An angle-dependent inverse-square term in two dimensions

(a) In polar coordinates in two dimensions, let K = −∇² − 1/r + V(θ)/r² with V = 1 − (1/20) cos 2θ − 2 cos 4θ (ħ²/2m = 1). Decide whether K is bounded below, and if so enclose its lowest energy E₀.
(b) As in (a), with V = 1 − (1/10) cos 2θ − 2 cos 4θ.
(c) As in (a), with V = 1 − (1/2) cos 2θ − 2 cos 4θ.

Bounds are rounded outwards (lower ones down, upper ones up). Gaps and percentages come from the rounded numbers as printed.

(a) Let Λ be the lowest level of the angular operator H = −d²/dθ² + V. The radial problem has Λ/r², so by Hardy's inequality K is bounded below if Λ > 0, and not if Λ < 0. The ground state of H has no node, so work among states even in θ. With c = cos θ ∈ [−1, 1], V = −16c⁴ + 159c²/10 − 19/20.

For real W(θ), integrating ‖ψ′ + Wψ‖² by parts gives H = A†A + U, with A = d/dθ + W and U = V + W′ − W². As A†A ≥ 0, Λ ≥ inf U, and a number lies under U if the difference can be written with no negative term. With W = (bc³ + ac) sin θ, U = b²c⁸ + (2ab − b²)c⁶ + (a² − 2ab + 4b − 16)c⁴ + (−a² + 2a − 3b + 159/10)c² − a − 19/20, and inf U is largest near a = −1.82 and b = 3.79. For W = (19c³/5 − 9c/5) sin θ,
  W′ = 76c⁴/5 − 15c² + 9/5 and W² = −361c⁸/25 + 703c⁶/25 − 423c⁴/25 + 81c²/25
  U = 361c⁸/25 − 703c⁶/25 + 403c⁴/25 − 117c²/50 + 17/20
  U − 37/50 = (361/25)(c⁴ − 37c²/38 + 1/12)² + 7c⁴/300 + c²/300 + 7/720 ≥ 0
so Λ ≥ 37/50 = 0.74.

Take ψ = 1 − c² + c⁴, so that ψ′ = (2c − 4c³) sin θ. Averaging over the normalized measure, ⟨cⁿ⁺²⟩/⟨cⁿ⟩ = (n + 1)/(n + 2) and odd moments vanish, so ⟨c²⟩ = 1/2, ⟨c⁴⟩ = 3/8, ⟨c⁶⟩ = 5/16, ⟨c⁸⟩ = 35/128, ⟨c¹⁰⟩ = 63/256 and ⟨c¹²⟩ = 231/1024. Then
  norm = ⟨c⁸ − 2c⁶ + 3c⁴ − 2c² + 1⟩ = 35/128 − 5/8 + 9/8 − 1 + 1 = 99/128
  kinetic = ⟨−16c⁸ + 32c⁶ − 20c⁴ + 4c²⟩ = −35/8 + 10 − 15/2 + 2 = 1/8
  potential = ⟨−16c¹² + 479c¹⁰/10 − 323c⁸/4 + 408c⁶/5 − 1013c⁴/20 + 89c²/5 − 19/20⟩ = −231/64 + 30177/2560 − 11305/512 + 51/2 − 3039/160 + 89/10 − 19/20 = 71/128
and Λ ≤ (1/8 + 71/128)/(99/128) = 29/33 < 0.87879.

So K is bounded below. Its Friedrichs extension has E₀ = −1/(1 + 2√Λ)², which increases with Λ: E₀ ≥ −1/(1 + 2√(37/50))² = −1/(1 + √74/5)² > −0.13512 and E₀ ≤ −1/(1 + 2√(29/33))² < −0.12099.

So −0.13512 ≤ E₀ ≤ −0.12099, a gap of 12% of the binding energy. Numerically (uncertified) E₀ ≈ −0.121300. On the same scale the lower bound misses it by 11%, and the upper by 0.26%.

(b) With c = cos θ ∈ [−1, 1], V = −16c⁴ + 79c²/5 − 9/10.

With W = (bc³ + ac) sin θ, U = b²c⁸ + (2ab − b²)c⁶ + (a² − 2ab + 4b − 16)c⁴ + (−a² + 2a − 3b + 79/5)c² − a − 9/10, and inf U is largest near a = −1.73 and b = 3.78. For W = (15c³/4 − 7c/4) sin θ,
  W′ = 15c⁴ − 59c²/4 + 7/4 and W² = −225c⁸/16 + 435c⁶/16 − 259c⁴/16 + 49c²/16
  U = 225c⁸/16 − 435c⁶/16 + 243c⁴/16 − 161c²/80 + 17/20
  U − 11/15 = (225/16)(c⁴ − 29c²/30 + 3/40)² + (1 − c²)(c²/16 + 23/640) + 5/3072 ≥ 0
so Λ ≥ 11/15 > 0.7333.

Take ψ = 1 − 4c²/5 + 4c⁴/5, so that ψ′ = (8c/5 − 16c³/5) sin θ. Averaging over the normalized measure, ⟨cⁿ⁺²⟩/⟨cⁿ⟩ = (n + 1)/(n + 2) and odd moments vanish, so ⟨c²⟩ = 1/2, ⟨c⁴⟩ = 3/8, ⟨c⁶⟩ = 5/16, ⟨c⁸⟩ = 35/128, ⟨c¹⁰⟩ = 63/256 and ⟨c¹²⟩ = 231/1024. Then
  norm = ⟨16c⁸/25 − 32c⁶/25 + 56c⁴/25 − 8c²/5 + 1⟩ = 7/40 − 2/5 + 21/25 − 4/5 + 1 = 163/200
  kinetic = ⟨−256c⁸/25 + 512c⁶/25 − 64c⁴/5 + 64c²/25⟩ = −14/5 + 32/5 − 24/5 + 32/25 = 2/25
  potential = ⟨−256c¹²/25 + 3824c¹⁰/125 − 1416c⁸/25 + 7768c⁶/125 − 5412c⁴/125 + 431c²/25 − 9/10⟩ = −231/100 + 15057/2000 − 1239/80 + 971/50 − 4059/250 + 431/50 − 9/10 = 127/200
and Λ ≤ (2/25 + 127/200)/(163/200) = 143/163 < 0.8774.

So K is bounded below. Its Friedrichs extension has E₀ = −1/(1 + 2√Λ)², which increases with Λ: E₀ ≥ −1/(1 + 2√(11/15))² > −0.1359 and E₀ ≤ −1/(1 + 2√(143/163))² < −0.1211.

So −0.1359 ≤ E₀ ≤ −0.1211, a gap of 12% of the binding energy. Numerically (uncertified) E₀ ≈ −0.12142. On the same scale the lower bound misses it by 12%, and the upper by 0.26%.

(c) With c = cos θ ∈ [−1, 1], V = −16c⁴ + 15c² − 1/2.

With W = (bc³ + ac) sin θ, U = b²c⁸ + (2ab − b²)c⁶ + (a² − 2ab + 4b − 16)c⁴ + (−a² + 2a − 3b + 15)c² − a − 1/2, and inf U is largest near a = −1.15 and b = 3.55. For W = (7c³/2 − 7c/6) sin θ,
  W′ = 14c⁴ − 77c²/6 + 7/6 and W² = −49c⁸/4 + 245c⁶/12 − 343c⁴/36 + 49c²/36
  U = 49c⁸/4 − 245c⁶/12 + 271c⁴/36 + 29c²/36 + 2/3
  U − 5/8 = (49/4)(c⁴ − 5c²/6 − 1/24)² + (1/24)(c² − 13/24)² + 113/13824 ≥ 0
so Λ ≥ 5/8 = 0.625.

Take ψ = 1 − 3c²/4 + c⁴, so that ψ′ = (3c/2 − 4c³) sin θ. Averaging over the normalized measure, ⟨cⁿ⁺²⟩/⟨cⁿ⟩ = (n + 1)/(n + 2) and odd moments vanish, so ⟨c²⟩ = 1/2, ⟨c⁴⟩ = 3/8, ⟨c⁶⟩ = 5/16, ⟨c⁸⟩ = 35/128, ⟨c¹⁰⟩ = 63/256 and ⟨c¹²⟩ = 231/1024. Then
  norm = ⟨c⁸ − 3c⁶/2 + 41c⁴/16 − 3c²/2 + 1⟩ = 35/128 − 15/32 + 123/128 − 3/4 + 1 = 65/64
  kinetic = ⟨−16c⁸ + 28c⁶ − 57c⁴/4 + 9c²/4⟩ = −35/8 + 35/4 − 171/32 + 9/8 = 5/32
  potential = ⟨−16c¹² + 39c¹⁰ − 64c⁸ + 1011c⁶/16 − 1273c⁴/32 + 63c²/4 − 1/2⟩ = −231/64 + 2457/256 − 35/2 + 5055/256 − 3819/256 + 63/8 − 1/2 = 177/256
and Λ ≤ (5/32 + 177/256)/(65/64) = 217/260 < 0.8347.

So K is bounded below. Its Friedrichs extension has E₀ = −1/(1 + 2√Λ)², which increases with Λ: E₀ ≥ −1/(1 + 2√(5/8))² = −1/(1 + √10/2)² > −0.1501 and E₀ ≤ −1/(1 + 2√(217/260))² < −0.1251.

So −0.1501 ≤ E₀ ≤ −0.1251, a gap of 20% of the binding energy. Numerically (uncertified) E₀ ≈ −0.12546. On the same scale the lower bound misses it by 20%, and the upper by 0.29%.